Partition function of an Ising ferromagnet on a preferential-attachment graph

Spins σ = ±1 on sites a to n have H = −ΣJσσ′ over 24 bonds.
J = 1: ac, aj, bc, bi, cf, cg, cl, de, dg, fj, fm, gk, jn
J = 2: ad, bl, cd, ch
J = 3: af, ak, am, ce, fn, gh, hi
Bound ln Z at kT = 4.

Bounds are rounded outwards (lower ones down, upper ones up), and the gaps between them come from the printed numbers.

As a trial state, keep only the tree ad, af, ak, am, bc, bl, cd, ce, ch, fj, fn, gh, hi. Correlations multiply along it, with t₁ = tanh(1/4) = 0.24492, t₂ = tanh(1/2) = 0.46212 and t₃ = tanh(3/4) = 0.63515, so the other bonds' J⟨σσ⟩ are: ac via d, t₂²; aj via f, t₁t₃; bi via ch, t₁t₂t₃; cf via da, t₂²t₃; cg via h, t₂t₃; cl via b, t₁t₂; de via c, t₂t₃; dg via ch, t₂²t₃; fm via a, t₃²; gk via hcda, t₂³t₃²; jn via f, t₁t₃. Gibbs–Bogoliubov adds (t₁t₂ + 2t₁t₃ + t₂² + 2t₂t₃ + t₃² + t₁t₂t₃ + 2t₂²t₃ + t₂³t₃²)/T to 14 ln 2 + 4 ln cosh(1/2) + 7 ln cosh(3/4) + 2 ln cosh(1/4), so ln Z ≥ 12.557. Retuning the tree's correlations gives 12.914, with cd moving most, to 0.86.

If a random tree contains each bond with probability ρ, then H is the mean of tree models with couplings J/ρ, and convexity bounds ln Z from above. With the two trees
ad, af, aj, am, bi, cf, cg, ch, cl, de, fn, gk, hi
ac, ak, am, bc, bl, cd, ce, dg, fj, fm, gh, hi, jn
equally likely, ln Z ≤ 14 ln 2 + (13/2) ln cosh(1/2) + 2 ln cosh(1) + (5/2) ln cosh(3/2) + 2 ln cosh(3/4) ≤ 14.008. Weighting all spanning trees by Π|J| makes ρ = |J| times the effective resistance: it runs from about 0.28 on cg to about 0.85 on hi. The unrounded values give 13.714.

Any n sites can hold Σρ ≤ n − 1, and within that limit the best ρ evens out |J|/ρ. Taking the densest part each time, and then contracting it, gives the bonds among a, c, d, e, f, g, h, k, m, with Σ|J| = 28 for eight tree bonds; then aj, fj, fn, hi, jn, with Σ|J| = 9 for three tree bonds; then bc, bi, bl, cl, with Σ|J| = 5 for two tree bonds. So ln Z ≤ 14 ln 2 + 8 ln cosh(7/8) + 3 ln cosh(3/4) + 2 ln cosh(5/8) ≤ 13.584, whatever the signs.

Splitting Z by the relative signs of some spins merges them into one, which feels the sum of their fields. Each line bounds one branch's ln Z with its own best ρ, after any constant ΣJσσ′/T among the merged spins.
c = d: field 3a + b + 4e + f + 2g + 2h + l; 1/2 + 13 ln 2 + ln cosh(1) + 6 ln cosh(11/12) + 3 ln cosh(3/4) + 2 ln cosh(5/8) ≤ 13.3181
c = −d: field −a + b + 2e + f + 2h + l; −1/2 + 13 ln 2 + 2 ln cosh(7/8) + 5 ln cosh(3/4) + 4 ln cosh(5/8) + ln cosh(1/2) ≤ 11.3417
c = d = m: field 6a + b + 4e + 2f + 2g + 2h + l; 1/2 + 12 ln 2 + ln cosh(3/2) + ln cosh(5/4) + ln cosh(1) + 3 ln cosh(11/12) + 3 ln cosh(3/4) + 2 ln cosh(5/8) ≤ 13.001
c = d = −m: field b + 4e + 2g + 2h + l; 1/2 + 12 ln 2 + ln cosh(1) + 2 ln cosh(7/8) + 5 ln cosh(3/4) + 2 ln cosh(5/8) + ln cosh(1/4) ≤ 11.626
c = −d = m: field 2a + b + 2e + 2f + 2h + l; −1/2 + 12 ln 2 + 2 ln cosh(7/8) + 6 ln cosh(3/4) + 2 ln cosh(5/8) + ln cosh(1/2) ≤ 10.540
c = −d = −m: field −4a + b + 2e + 2h + l; −1/2 + 12 ln 2 + ln cosh(1) + 7 ln cosh(3/4) + 2 ln cosh(5/8) + ln cosh(1/2) ≤ 10.548
The table sums Z over these branches and those of further splits, giving each its own retuned tree for the lower bound. The spins are picked greedily for the upper bound, in an untimed search. Gaps are relative to ln Z − 14 ln 2, which by enumeration is 3.384.
spins merged | ln Z ≥ | ln Z ≤ | gap | time
cd | 12.977 | 13.448 | 14% | 0.1 s
cdm | 12.980 | 13.355 | 11% | 0.2 s
cdmh | 13.028 | 13.299 | 8.0% | 0.4 s
cdmhb | 13.057 | 13.207 | 4.4% | 0.6 s
cdmhbk | 13.065 | 13.160 | 2.8% | 1 s
cdmhbkf | 13.075 | 13.138 | 1.9% | 2 s
cdmhbkfj | 13.088 | 13.089 | 0.030% | 0.4 s

Of nine rings of 3 bonds, none is frustrated; of twelve rings of 4 bonds, none is frustrated. Enumeration gives the levels −42 (×2), −36 (×6), −34 (×12), −32 (×6), … and ln Z = 13.088. Bethe's choice ρ = 1 gives 12.394, which the bounds already show to be too low. At other temperatures, without branching, ln Z is bounded as follows.
T | tree ≥ | exact | reweighted ≤
16 | 9.87 | 9.89 | 9.98
8 | 10.41 | 10.50 | 10.75
2 | 21.95 | 21.98 | 22.24
1 | 42.70 | 42.70 | 42.73